Boundary terms in a cluster bound for the t–J model on a chain with 8-rings and five sites per cell at n = 1/2

Spin-½ electrons move on an infinite one-dimensional lattice with sites A, B, C, D and E in each cell, and the operators c are projected so that no site is doubly occupied. Each cell's bonds, with the far end's cell offset in brackets, are of four types:
  α: A–E, B–D
  β: B–C, C–E
  γ: A–D(1)
  δ: B–E(1)
Coordination numbers are 2 for A, C and D, and 3 for B and E.

  H = Σ_bonds [−t T_ij + J(S_i·S_j − (1/4) n_i n_j)],

with T_ij = Σ_σ (c†_iσ c_jσ + h.c.), n_i = n_i↑ + n_i↓ and S_i the spin at i. Here t = 1 and J = 1.5. There are n = 1/2 electrons per site, or 5/2 per cell, and e is the ground-state energy per site.

Take the cluster A0 E0 B1 C1 D1 E1 E2, with sites numbered 1 to 7 in that order. Sites are named by position, so B1 is site B of cell 1. Which equalities between the means of equivalent operators raise its lower bound on e most, starting from equal weights?

Bounds are rounded outwards (lower ones down, upper ones up). Gaps and percentages come from the printed numbers.

Averaging a ground state over the lattice's symmetries keeps its energy and gives equivalent terms equal means. The equivalent sites are A ~ D and B ~ E. So if a cluster operator h has the same total coefficient, for each type of term, as one cell of H − μ Σ n_i, then 5e − 2.5μ = ⟨h⟩, which is at least the lowest level λ of h over all sectors of particle number and Sᶻ. Each bound has its own best μ, and a cluster's means refer to a mixture of the lowest states of h with the right density. The cluster has the bonds α 12 35, β 34 46, γ 15, δ 37. Equal weights give
  h = −(T_12 + T_15 + T_34 + T_35 + T_37 + T_46) + 1.5(S_1·S_2 + S_1·S_5 + S_3·S_4 + S_3·S_5 + S_3·S_7 + S_4·S_6) − 0.375(n_1 n_2 + n_1 n_5 + n_3 n_4 + n_3 n_5 + n_3 n_7 + n_4 n_6) − μ[(n_1 + n_4 + n_5) + 0.5(n_2 + n_3 + n_6 + n_7)],
and e ≥ −1.0275 at μ ≈ −1.24. The largest sector has 210 states. Some of the means that should agree are (uncertified)
  T_12 0.683, T_35 0.463;
  S_1·S_2 −0.151, S_3·S_5 −0.100;
  n_1 n_2 0.210, n_3 n_5 0.263;
  T_34 0.520, T_46 0.733;
  S_3·S_4 −0.172, S_4·S_6 −0.055;
  n_3 n_4 0.280, n_4 n_6 0.085;
  n_1 0.534, n_5 0.455;
  n_2 0.574, n_3 0.658, n_6 0.426, n_7 0.383.

Upper bounds come from trial states. Uncorrelated sites, filled at random, have energy −0.1125. A Fermi sea with one fixed spin direction on each site in a doubled cell (a net spin of 0.11 per site, densities that differ by up to 0.27 on equivalent sites) gives e ≤ −0.6714. Matrix-product states of bond dimension 16, 40 and 100 give e ≤ −0.8766, −0.8973 and −0.9047. A gap is the distance from a lower bound to −0.9047, relative to the energy −0.1125 + 0.9047 = 0.7922 gained over the uncorrelated sites.

If operators F and G are equivalent in the lattice, a multiple of F − G may be added to h, and the best one forces ⟨F⟩ = ⟨G⟩. We write S_ij = ½ c†_i σ c_j + h.c. (σ being the Pauli matrices). For the five types of operator whose means disagree most, among simple ones on up to three orbitals, imposing just the most violated relation gives
  T_67 − T_26, with mean 0.762: e ≥ −1.0033;
  T_25 − T_13, with mean 0.307: e ≥ −1.0150;
  n_3 − n_7, with mean 0.275: e ≥ −1.0168;
  n_3 T_46 − n_6 T_34, with mean 0.246: e ≥ −1.0171;
  n_3 T_25 − n_2 T_13, with mean 0.222: e ≥ −1.0193.
Each step below makes such trials and keeps the best, reoptimizing all coefficients. An arrow is a translation, and ~ another symmetry.
step | F | G | their sites | ⟨F⟩, ⟨G⟩ before | both after | lower bound | its rise as a share of the starting gap
1 | T_67 | T_26 | E1 E2 → E0 E1 | 0.484, −0.278 | 0.033 | −1.0033 | 20%
2 | n_3 T_46 | n_6 T_34 | B1 C1 E1 ~ E1 B1 C1 | 0.562, 0.280 | 0.380 | −0.9937 | 7.8%
3 | n_3 T_12 | n_2 T_35 | B1 A0 E0 ~ E0 B1 D1 | 0.520, 0.290 | 0.374 | −0.9865 | 5.9%
4 | n_2 | n_7 | E0 → E2 | 0.671, 0.409 | 0.525 | −0.9817 | 3.9%
5 | n_3 T_25 | n_2 T_13 | B1 E0 D1 ~ E0 A0 B1 | 0.258, 0.150 | 0.213 | −0.9795 | 1.8%
6 | S_6·S_7 | S_2·S_6 | E1 E2 → E0 E1 | 0.008, −0.111 | 0.021 | −0.9780 | 1.2%
7 | S_3·S_15 | S_2·S_15 | B1 A0 D1 ~ E0 A0 D1 | −0.102, −0.171 | −0.134 | −0.9774 | 0.5%
8 | T_46 | T_34 | C1 E1 ~ B1 C1 | 0.673, 0.547 | 0.577 | −0.9767 | 0.6%
9 | T_25 | T_13 | E0 D1 ~ A0 B1 | 0.357, 0.296 | 0.317 | −0.9757 | 0.8%
10 | n_1 n_3 | n_2 n_5 | A0 B1 ~ E0 D1 | 0.260, 0.226 | 0.243 | −0.9753 | 0.3%
11 | n_3 | n_6 | B1 ~ E1 | 0.594, 0.579 | 0.592 | −0.9750 | 0.2%
12 | S_3·S_46 | S_6·S_34 | B1 C1 E1 ~ E1 B1 C1 | −0.106, −0.128 | −0.114 | −0.9746 | 0.3%

Steps 1, 2, 3, 5, 6, 7, 9, 10 and 12 bring in operators that h did not contain. Rounded to three decimals, the final certificate, at μ = −1.174, adds to h
  0.111(T_67 − T_26) − 0.166(n_3 T_46 − n_6 T_34) + 0.402(n_3 T_12 − n_2 T_35) + 0.192(n_2 − n_7) − 0.008(n_3 T_25 − n_2 T_13) + 0.132(S_6·S_7 − S_2·S_6) + 0.105(S_3·S_15 − S_2·S_15) + 0.403(T_46 − T_34) + 0.193(T_25 − T_13) + 0.116(n_1 n_3 − n_2 n_5) + 0.291(n_3 − n_6) + 0.221(S_3·S_46 − S_6·S_34).
With 0, 1, 2, … electrons the lowest levels are about 0.00, −1.24, −1.929, −1.938, −1.938, −1.910, −1.68, −0.58. The proved minimum gives e ≥ [−1.9382 − 1.174 × 2.5]/5 ≥ −0.9747. A separate certificate, not shown, has less rounded coefficients, and its own minimum over all particle numbers gives −0.9746.

Optimizing the weights of H's terms imposes 10 relations and gives −0.9866. Whole families add to that:
family | more relations | lower bound | share of that gap closed
+ T_ij | 2 | −0.9756 | 13%
+ S_i·S_j | 2 | −0.9840 | 3.2%
+ S_k·S_ij | 7 | −0.9864 | 0.2%
+ n_k T_ij | 7 | −0.9865 | 0.1%
+ n_k S_i·S_j | 7 | −0.9865 | 0.1%
+ the families on up to two orbitals together | 6 | −0.9742 | 15%
+ the families on up to three orbitals together | 29 | −0.9733 | 16%
The single families' largest mismatches at the optimized weights are T_67 0.330 against T_26 −0.517; S_6·S_7 −0.033 against S_2·S_6 −0.168; S_3·S_15 −0.132 against S_2·S_15 −0.140; n_2 T_13 0.214 against n_3 T_25 0.201; n_3 S_4·S_6 −0.026 against n_6 S_3·S_4 −0.029.
The families n_i n_j and n_k n_i n_j, with four relations in all, gain next to nothing alone and have no row. The last row took 0.4 s from a warm start, and the twelve chosen relations reach 98% of its gain over their starting point.

The gap 0.0686 of the best bound splits among the terms of H by the difference of their uncertified means:
term | coefficient per site | mean in the bound | in the best trial state | part of the gap
T_ij on α bonds | −0.4 | 0.597 | 0.536 | 0.024
n_i n_j on α bonds | −0.15 | 0.192 | 0.220 | −0.004
T_ij on β bonds | −0.4 | 0.575 | 0.531 | 0.018
S_i·S_j on β bonds | 0.6 | −0.089 | −0.073 | 0.010
n_i n_j on β bonds | −0.15 | 0.193 | 0.184 | 0.001
T_ij on γ bonds | −0.2 | 0.560 | 0.606 | −0.009
S_i·S_j on γ bonds | 0.3 | −0.054 | −0.065 | −0.003
T_ij on δ bonds | −0.2 | 0.571 | 0.477 | 0.019
S_i·S_j on δ bonds | 0.3 | −0.178 | −0.130 | 0.014
Three smaller terms, not listed, make up −0.001.

Result: −0.9733 ≤ e ≤ −0.9047, a gap of 8.7%. The lower bound comes from adding the families on up to three orbitals together, by a separate certificate that is not shown. The best mean-field energy found, −0.6714, is too high by 0.2333 to 0.3019.